Casimir inequalities for a spin-(½, 1, ½, ½, ½) Heisenberg strip with five sites and two triangles per cell

Each cell n ∈ ℤ has spins aₙ, bₙ, cₙ, dₙ and fₙ of lengths ½, 1, ½, ½ and ½ (ħ = 1), and

H = Σₙ [2 (aₙ·bₙ + bₙ·cₙ + bₙ·dₙ + bₙ·fₙ) + aₙ·cₙ + cₙ·aₙ₊₁ + dₙ·fₙ].

Bound the ground-state energy per cell, e, in exact rationals by adding angular momenta.

Bounds and percentage ranges are rounded outwards (lower ends down, upper ends up), but a fraction's decimal after ≈ is rounded to the nearest. The gap and percentages come from the printed bounds.

Averaged over n, let x = ⟨aₙ·bₙ + bₙ·cₙ⟩/2, y = ⟨aₙ·cₙ⟩, z = ⟨bₙ·dₙ + bₙ·fₙ⟩/2, u = ⟨cₙ·aₙ₊₁⟩ and v = ⟨dₙ·fₙ⟩, so that e = 4x + y + 4z + u + v. A block here is two groups of spins, with one coupling inside each and one between them. The pairs in a group of total length A add up to [A(A + 1) − Σs(s + 1)]/2, and groups of lengths A ≥ B have a scalar product in [−B(A + 1), AB]. A block's lowest level, averaged over its images under the lattice's symmetries, is a linear inequality on the means, and a linear program combines these.

Single bonds give x ≥ −1, y ≥ −3/4, z ≥ −1, u ≥ −3/4 and v ≥ −3/4, so e ≥ −4 − 3/4 − 4 − 3/4 − 3/4 = −41/4 = −10.25.

Blocks of three spins:
- With a₁ + c₁ of length 0 or 1, b₁·(a₁ + c₁) + 2 a₁·c₁ is at least 0 − 3/2 = −3/2 or −2 + 1/2 = −3/2, so x + y ≥ −3/4 (the last optimum had −7/4).
- c₁·(b₁ + a₂) ≥ −½×(3/2 + 1), so x + u ≥ −5/4 (was −7/4).
- With d₁ + f₁ of length 0 or 1, b₁·(d₁ + f₁) + 2 d₁·f₁ is at least 0 − 3/2 = −3/2 or −2 + 1/2 = −3/2, so z + v ≥ −3/4 (was −7/4).
Then e = 2x + (x + y) + (x + u) + 3z + (z + v) ≥ −2 − 3/4 − 5/4 − 3 − 3/4 = −31/4 = −7.75. An optimal point is x = −1, y = 1/4, z = −1, u = −1/4, v = 1/4.

Blocks of four spins:
- b₁·(a₁ + c₁ + d₁) ≥ −1×(3/2 + 1), so 2x + z ≥ −5/2 (was −3).
- b₁·(c₁ + d₁ + f₁) ≥ −1×(3/2 + 1), so x + 2z ≥ −5/2 (was −3).
Then e = (x + y) + (1/3)(2x + z) + (4/3)(x + 2z) + (x + u) + (z + v) ≥ −3/4 − 5/6 − 10/3 − 5/4 − 3/4 = −83/12 ≈ −6.9167. An optimal point is x = −5/6, y = 1/12, z = −5/6, u = −5/12, v = 1/12.

Blocks of five spins:
- b₁·(a₁ + c₁ + d₁ + f₁) ≥ −1×(2 + 1), so x + z ≥ −3/2 (was −5/3).
Then e = (x + y) + (x + z) + (x + 2z) + (x + u) + (z + v) ≥ −3/4 − 3/2 − 5/2 − 5/4 − 3/4 = −27/4 = −6.75. An optimal point is x = −1/2, y = −1/4, z = −1, u = −3/4, v = 1/4. Such blocks of six gain nothing without uncoupled pairs.

Bring in the uncoupled p = ⟨aₙ·dₙ + aₙ·fₙ + cₙ·dₙ + cₙ·fₙ⟩/4, which must cancel in the end:
- With a₁ + c₁ + d₁ + f₁ of length 0, 1 or 2, 2 b₁·(a₁ + c₁ + d₁ + f₁) + a₁·c₁ + a₁·d₁ + a₁·f₁ + c₁·d₁ + c₁·f₁ + d₁·f₁ is at least 0 − 3/2 = −3/2, −4 − 1/2 = −9/2 or −6 + 3/2 = −9/2, so 4x + y + 4z + v + 4p ≥ −9/2.
- With a₁ + c₁ of length 0 or 1, −2 d₁·(a₁ + c₁) + a₁·c₁ is at least 0 − 3/4 = −3/4 or −1 + 1/4 = −3/4, so y − 4p ≥ −3/4.
Then e = (1/2)(4x + y + 4z + v + 4p) + (1/2)(x + z) + (1/2)(x + 2z) + (x + u) + (1/2)(y − 4p) + (1/2)(z + v) ≥ −9/4 − 3/4 − 5/4 − 5/4 − 3/8 − 3/8 = −25/4 = −6.25. An optimal point is x = −1/2, y = 1/4, z = −1, u = −3/4, v = 1/4, p = 1/4.

All two-group blocks of up to six among seven consecutive spins (ordered a₁, b₁, c₁, d₁, f₁, a₂, …), with 16 unknowns, stay at −25/4. The uncoupled p was picked with hindsight, by trying subsets of the means in this program's certificate.

From above, take products of blocks in which two groups at full length are coupled to their least total spin. The projection theorem gives the moments, and a bond between blocks has their product. Periods of 1 and 2 cells were searched.
- Single spins, repeated every two cells: point a₁, c₁, d₁, f₁, b₂ up and b₁, a₂, c₂, d₂, f₂ down. Then x = −1/2, y = 1/4, z = −1/2, u = −1/4 and v = 1/4, so e ≤ −15/4 = −3.75.
- Pairs, repeated every two cells: couple b₁ with d₁ to total spin ½, pointing down, so that ⟨b₁·d₁⟩ = −1, ⟨bᶻ₁⟩ = −2/3 and ⟨dᶻ₁⟩ = 1/6; likewise b₂ with d₂, pointing up; point a₁, c₁, f₁ up and a₂, c₂, f₂ down. Then x = −1/3, y = 1/4, z = (−2×1 − 2×1/3)/4 = −2/3, u = −1/4 and v = 1/12, so e ≤ −47/12 ≈ −3.9167.
- Up to five spins, repeated every two cells: couple a₁ + c₁ + d₁ + f₁ (spin 2) with b₁ to total spin 1, pointing up, so that, for example, ⟨a₁·b₁⟩ = −3/4, ⟨aᶻ₁⟩ = 3/8 and ⟨bᶻ₁⟩ = −1/2; likewise a₂ + c₂ + d₂ + f₂ with b₂, pointing down. Then x = −3/4, y = 1/4, z = −3/4, u = −9/64 and v = 1/4, so e ≤ −361/64 ≈ −5.6406.

Numerically, weighted clusters of 11 spins certify e ≥ −5.850 (0.4 s for the best cluster tried), and a matrix-product state of bond dimension 32 certifies e ≤ −5.817 (1 s). The gap between the rational bounds −25/4 and −361/64 is 0.609, about 10% of |e| ≈ 5.817. By the numerical bounds, the rational lower bound's own error is 65 to 72% of that gap.

The matrix-product state has x = −0.6489, y = 0.1781, z = −0.8077, u = −0.4189, v = 0.2500 and p = 0.2285 (uncertified). Its excess over −25/4 is the sum of each inequality's slack times its multiplier:

inequality | slack | multiplier | product
4x + y + 4z + v + 4p ≥ −9/2 | 0.0157 | 1/2 | 0.0079
x + z ≥ −3/2 | 0.0434 | 1/2 | 0.0217
x + 2z ≥ −5/2 | 0.2357 | 1/2 | 0.1179
x + u ≥ −5/4 | 0.1822 | 1 | 0.1822
y − 4p ≥ −3/4 | 0.0141 | 1/2 | 0.0071
z + v ≥ −3/4 | 0.1923 | 1/2 | 0.0962

These products, from the rounded means, add up to 0.4330.

With coupling J on the y, u and v bonds, e = 4x + Jy + 4z + Ju + Jv. Keep to coupled pairs. Other blocks then matter too:
- c₁·(a₁ + a₂) ≥ −½×(1 + 1), so y + u ≥ −1.

J | optimal x, y, z, u, v | e ≥
0 to 4 | −1/2, −1/4, −1, −3/4, 1/4 | −6 − (3/4)J
4 to 8 | −1/2, −1/4, 0, −3/4, −3/4 | −2 − (7/4)J